A correlation in the hard-core lattice gas on the kagome lattice with second neighbours

The infinite kagome lattice with second neighbours has sites A, B and C in each cell (x,y). With a bare letter meaning cell 0, the bonds of type 1 are the translates of A–B, A–B(−1,0), A–C, A–C(0,−1), B–C and B–C(1,−1); those of type 2 are the translates of A–B(0,−1), A–B(−1,1), A–C(−1,0), A–C(1,−1), B–C(1,0) and B–C(0,−1). Each site holds n = 0 or 1 particles. The Boltzmann weight has a factor (1 − nᵢnⱼ) for each bond of type 1 and (3/4)^(nᵢnⱼ) for each bond of type 2. Bound ⟨nᵢnⱼ⟩ on sites A and C(1,−1), averaged over the lattice's symmetries, in any periodic Gibbs state.

Bounds are rounded outwards (lower ones down, upper ones up), and the gaps between them come from the printed numbers.

Averaging over lattice symmetries keeps a state Gibbs. In a Gibbs state any finite set of free sites has Boltzmann probabilities given its boundary (the Dobrushin–Lanford–Ruelle equations), but the boundary's distribution is unknown. So any quantity's average lies between its least and greatest conditional mean, and terms that average to zero by symmetry may be added to it first. The tables give these conditional means, with one boundary state for each distinct row of means, and in each ⟨X⟩ is the wanted average. Boundary states that break an exclusion, or leave the free sites no allowed state, cannot occur and are left out.

Let site 0 = A be free, with the boundary 1 = B, 2 = B(−1,0), 3 = C, 4 = C(0,−1), 5 = B(0,−1), 6 = B(−1,1), 7 = C(−1,0), 8 = C(1,−1). Take X = (n₀n₅ + n₀n₆ + n₀n₇ + n₀n₈)/4, Y = (n₁ + n₂ + n₃ + n₄)/4, V = (n₅ + n₆ + n₇ + n₈)/4 and W = n₀. By symmetry ⟨Y⟩ = ⟨V⟩ and ⟨W⟩ = ⟨Y⟩.
boundary | odds 0:1 | X | Y | V | W | X + (4/15)(Y − V) + (1/10)(W − Y)
00000000 | 1:1 | 0 | 0 | 0 | 1/2 | 0.050
00000001 | 4:3 | 3/28 | 0 | 1/4 | 3/7 | 1/12
00000011 | 16:9 | 9/50 | 0 | 1/2 | 9/25 | 0.083
00000111 | 64:27 | 81/364 | 0 | 3/4 | 27/91 | 0.052
00001111 | 256:81 | 81/337 | 0 | 1 | 81/337 | −0.002
00010000 | 1:0 | 0 | 1/4 | 0 | 0 | 0.042
00010001 | 1:0 | 0 | 1/4 | 1/4 | 0 | −0.025
00010011 | 1:0 | 0 | 1/4 | 1/2 | 0 | −0.092
00010111 | 1:0 | 0 | 1/4 | 3/4 | 0 | −0.158
00110000 | 1:0 | 0 | 1/2 | 0 | 0 | 1/12
00110001 | 1:0 | 0 | 1/2 | 1/4 | 0 | 0.017
00110011 | 1:0 | 0 | 1/2 | 1/2 | 0 | −0.050
X is least at 00000000, 00010000 and six other rows, so ⟨X⟩ ≥ 0. X + (4/15)(Y − V) + (1/10)(W − Y) is greatest at 00000001 and 00110000, so ⟨X⟩ ≤ 1/12.

Using every such identity gives a linear program for the boundary states' probabilities. Each row below adds one set of free sites, which replaces any that it contains. Gaps are relative to |⟨nᵢnⱼ⟩|, which is 0.0339 at the last row's midpoint.
region added | unknowns | ⟨nᵢnⱼ⟩ ≥ | ⟨nᵢnⱼ⟩ ≤ | gap | time
each single site | 21 | 0.000 | 0.066 | 195% | <0.01 s
B(−1,0), A | 115 | 0.026 | 0.040 | 41% | 0.02 s
A, B(−1,1) | 356 | 0.0307 | 0.0393 | 25% | 0.1 s
C(0,−1), B(−1,0), A | 301 | 0.0307 | 0.0392 | 25% | 0.09 s
B(−1,0), C(−1,0), A | 348 | 0.0310 | 0.0385 | 22% | 0.1 s
A, B, B(−1,1), A(0,1) | 818 | 0.0315 | 0.0363 | 14% | 1 s
A, B, C, B(−1,1), A(0,1) | 235 | 0.0315 | 0.0363 | 14% | 0.05 s

In row 7, the range is [0.0000, 0.0870] from one region and its own symmetries alone, [0.0131, 0.0665] with identities between single sites and [0.0310, 0.0369] with those between pairs. The largest shifts, in total variation, that each neighbour alone can cause in a site's distribution sum to as much as 4×1/2 + 4×1/14 ≈ 2.29, so Dobrushin's criterion does not apply. With the weight (3/4)^(nᵢnⱼ) changed to w^(nᵢnⱼ), row 7 gives [0.0134, 0.0190] at w = 2/5, [0.0230, 0.0284] at w = 3/5, [0.0364, 0.0411] at w = 5/6 and [0.0408, 0.0459] at w = 10/11.